Closed-form bounds for a 15-site piece of the square lattice in the Hubbard model

The sites, with one orbital each, lie on a square grid:

 1   2   3   4
 5   6   7   8
     9      10  11
    12  13  14  15

The 19 nearest-neighbour bonds are 1–2–3–4, 5–6–7–8, 10–11, 12–13–14–15, 1–5, 2–6, 3–7, 4–8, 6–9, 8–10, 9–12, 10–14 and 11–15. The Hamiltonian is H = −t Σ hᵢⱼ + U Σ nᵢ↑nᵢ↓, where hᵢⱼ = Σσ (c†ᵢσ cⱼσ + h.c.) hops along a bond. Here t = 1 and U = 12, so energies are in units of t.

We bracket E₀, the lowest energy of this finite lattice model with 15 electrons, from the bond graph and its spectrum. Working figures are rounded, while bounds come from interval arithmetic.

Bounds are rounded outwards (lower ones down, upper ones up), and working figures to the nearest. Gaps and percentages come from the printed bounds, and a percentage after “at least” is rounded down.

The graph is bipartite, with the eight sites 2, 4, 5, 7, 9, 10, 13 and 15 on one sublattice and seven on the other, so by Lieb's theorem the ground state has spin 1/2. Its adjacency matrix A has one zero eigenvalue, and the others are ±x, where y = x² solves y⁷ − 19y⁶ + 131y⁵ − 409y⁴ + 592y³ − 369y² + 86y − 5 = 0. So x = 2.76107, 2.26703, 1.79466, 1.35981, 0.86304, 0.58048 and 0.29219. Dropping the repulsion gives E₀ ≥ −2Σx ≥ −19.837.

At half filling the repulsion equals 6Σ(nᵢ − 1)². Give each site all of its repulsion and half of each hop. Its d neighbours act as one orbital with hopping √d/2, so that star's lowest energy is 3 − √(9 + d). With eight of degree 2, six of degree 3 and one of degree 4, E₀ ≥ −8×0.3167 − 6×0.4642 − 0.6056 = −5.9244.

Langer and Mattis's bound splits H − 45 by spin, into two copies of Tσ + 3Σsᵢ(nᵢσ − ½), where Tσ is one spin's hopping and sᵢ = 2nᵢ,−σ − 1 = ±1 is conserved. With s the diagonal matrix of those signs, each is at least −½tr√(A² + 9 − 3(As + sA)). Changing sign on one sublattice reverses only the last term, so by concavity it can be dropped:
E₀ ≥ 45 − tr√(A² + 9) ≈ 45 − 2(4.0772 + 3.7602 + 3.4958 + 3.2938 + 3.1217 + 3.0556 + 3.0142) − 3 = −5.6370, and the certified bound is E₀ ≥ −5.638.

For upper bounds, let the two spins fill the negative levels of −A with opposite staggered potentials ±Δ. At Δ = 5.8, with ω = √(x² + Δ²), each eigenvalue ±x contributes −x²/ω to the hopping energy and Δ/ω to the total staggered moment.

x | eigenvalues | ω | x²/ω | Δ/ω
2.76107 | 2 | 6.42367 | 1.18678 | 0.90291
2.26703 | 2 | 6.22731 | 0.82530 | 0.93138
1.79466 | 2 | 6.07131 | 0.53050 | 0.95531
1.35981 | 2 | 5.95727 | 0.31039 | 0.97360
0.86304 | 2 | 5.86386 | 0.12702 | 0.98911
0.58048 | 2 | 5.82898 | 0.05781 | 0.99503
0.29219 | 2 | 5.80736 | 0.01470 | 0.99873
0.00000 | 1 | 5.80000 | 0.00000 | 1.00000

The hopping energy is −6.10500, and the moment per site is m = 0.966143. Each site's double occupancy is (1 − mᵢ²)/4, and uneven moments only lower the total, so this spin-density wave's repulsion is at most 45(1 − m²) ≈ 2.99555, and E₀ ≤ −3.109.

A product of singlets puts the two-electron ground state on 1–5, 3–7, 4–8, 6–9, 10–14, 11–15 and 12–13 (6 − √40 = −0.32456 each), and leaves one electron on site 2. The other 12 bonds average to zero, so E₀ ≤ −2.271.

With the spin-density wave, −5.638 ≤ E₀ ≤ −3.109, a gap of 81% of that state's binding energy from separate sites. A matrix-product state of bond dimension 200 reaches −3.956, so at least 33% of that gap is on the upper side. The ground state is also a trial state at any other U′, with energy E₀ + (U′ − 12)D, where D = Σ⟨nᵢ↑nᵢ↓⟩. Langer and Mattis's bound is −9.183 at U′ = 6 and −2.518 at U′ = 29.5, so (−2.518 + 3.956)/17.5 ≤ D ≤ (−3.956 + 9.183)/6. The mean double occupancy D/15 therefore lies between 0.005 and 0.059.